He⁺ in a spherical cavity with a screening cloud: Temple and Lehmann bounds

In atomic units, H = −½∇² − 2/r + 6 − 8r² acts in the 3D continuum region r < 0.5, with ψ = 0 at r = 0.5. The terms after the first two are the potential of a uniform cloud of charge −2 that fills the ball. Enclose E, the lowest level with ℓ = 0. Levels are counted within that sector.

Bounds, including intermediate ones, are rounded outwards (lower ones down, upper ones up). Gaps and percentages come from the printed numbers.

If E < ρ ≤ E₂, the second level, then (H − E)(H − ρ) ≥ 0. That gives Temple's E ≥ ⟨H⟩ − variance/(ρ − ⟨H⟩) whenever ⟨H⟩ < ρ. The terms 6 − 8r² are at least 4. Removing the wall at r = 0.5 lowers every level, to the Coulomb level n = 2, so E₂ ≥ −2²/(2·2²) + 4 = 3.500. A share 0.16 of the kinetic energy holds −2/r above its level n = 1, −2/0.16. The other 0.84 sees the empty cavity, whose second level exceeds 78.95, so E₂ ≥ 0.84·78.95 − 2/0.16 + 4 ≥ 57.81. The tangent 2/r ≤ (3/32)/r² + 32/3 turns the empty cavity's Bessel order 1/2 into 1/4. That function's second positive zero exceeds 5.906, so E₂ ≥ 5.906²/0.5 − 32/3 + 4 ≥ 63.09. Rounding down, take ρ = 63.

Put r = ½x and write the radial function as f(x). On 0 < x < 1,
  Hf = [−2x f″ − 4f′ − (4 − 6x + 2x³)f]/x.
The measure is x² dx, and f needs f(1) = 0. The first three basis functions are
  f₁ = 1 − x,  Hf₁ = 10 − 6x − 2x² + 2x³
  f₂ = x − x²,  Hf₂ = −4/x + 8 + 10x − 6x² − 2x³ + 2x⁴
  f₃ = x² − x³,  Hf₃ = −12 + 20x + 10x² − 6x³ − 2x⁴ + 2x⁵
i, j | ⟨fᵢ, fⱼ⟩ | ⟨fᵢ, Hfⱼ⟩ | ⟨Hfᵢ, Hfⱼ⟩
1, 1 | 1/30 | 18/35 | 3083/315
1, 2 | 1/60 | 121/420 | 5683/630
2, 2 | 1/105 | 157/630 | 7924/495
1, 3 | 1/105 | 23/126 | 5972/693
2, 3 | 1/168 | 121/630 | 111131/6930
3, 3 | 1/252 | 116/693 | 864463/45045

Alone, f₁ has ⟨H⟩ = 108/7 ≈ 15.43 and variance 55.58. Subtracting 55.58/47.57 ≈ 1.17 gives E ≥ 14.26.
The 2×2 secular equation 21ε² − 1906ε + 23901 = 0 has roots 15.029 and 75.734 (rounded up), so E ≤ 15.029. Lehmann's vector, which maximizes the Temple bound, is near
  f = 5f₁ − 2f₂ = 5 − 7x + 2x²,
  Hf = 8/x + 34 − 50x + 2x² + 14x³ − 4x⁴,
with ⟨H⟩ = 5098/339 ≈ 15.038 and variance 12.29. Subtracting 12.29/47.96 ≈ 0.256 gives E ≥ 14.782.
The 3×3 secular equation ε³ − 282.061ε² + 18413.2ε − 215978 ≈ 0 has roots 14.988, 75.042 and 192.04 (rounded up), so E ≤ 14.988. Lehmann's vector is near
  f = 29f₁ − 10f₃ = 29 − 29x − 10x² + 10x³,
  Hf = 410 − 374x − 158x² + 118x³ + 20x⁴ − 20x⁵,
with ⟨H⟩ ≈ 14.990607 and variance 0.1984. Subtracting 0.1984/48.01 ≈ 0.004132 gives E ≥ 14.98647.

More polynomials close the gap, which is given relative to Δ = E₂ − E ≈ 56.6:
functions | Ritz upper | Temple with Ritz's vector | Lehmann lower | gap/Δ | seconds
1 | 15.5 | 14.2 | 14.2 | 0.023 | 0.002
2 | 15.03 | 14.77 | 14.78 | 0.0044 | 0.002
3 | 14.9878 | 14.9837 | 14.9866 | 2.1e-5 | 0.004
4 | 14.987477 | 14.987378 | 14.987429 | 8.5e-7 | 0.004
6 | 14.9874729835 | 14.9874729781 | 14.9874729811 | 4.2e-11 | 0.008

The lower bound that each floor gives, with three functions (the last is min Hψ/ψ for a polynomial with one node):
floor | ρ | Lehmann
free atom | 3.5 | no bound
shared kinetic energy | 57.81 | 14.98618
inverse-square tangent | 63.09 | 14.98663
local energy | 71.6 | 14.98733
At ρ = 63, raising the lower bound from 14.9866 to 14.9874729811 closes 73% of the 3-function gap.

Local-energy bounds on the lowest level at four values of ℓ:
ℓ | lower | upper
0 | 14.987 | 14.988
1 | 38.163 | 38.164
2 | 65.002 | 65.003
3 | 96.615 | 96.616
So E lies below every level of ℓ = 1, 2 and 3.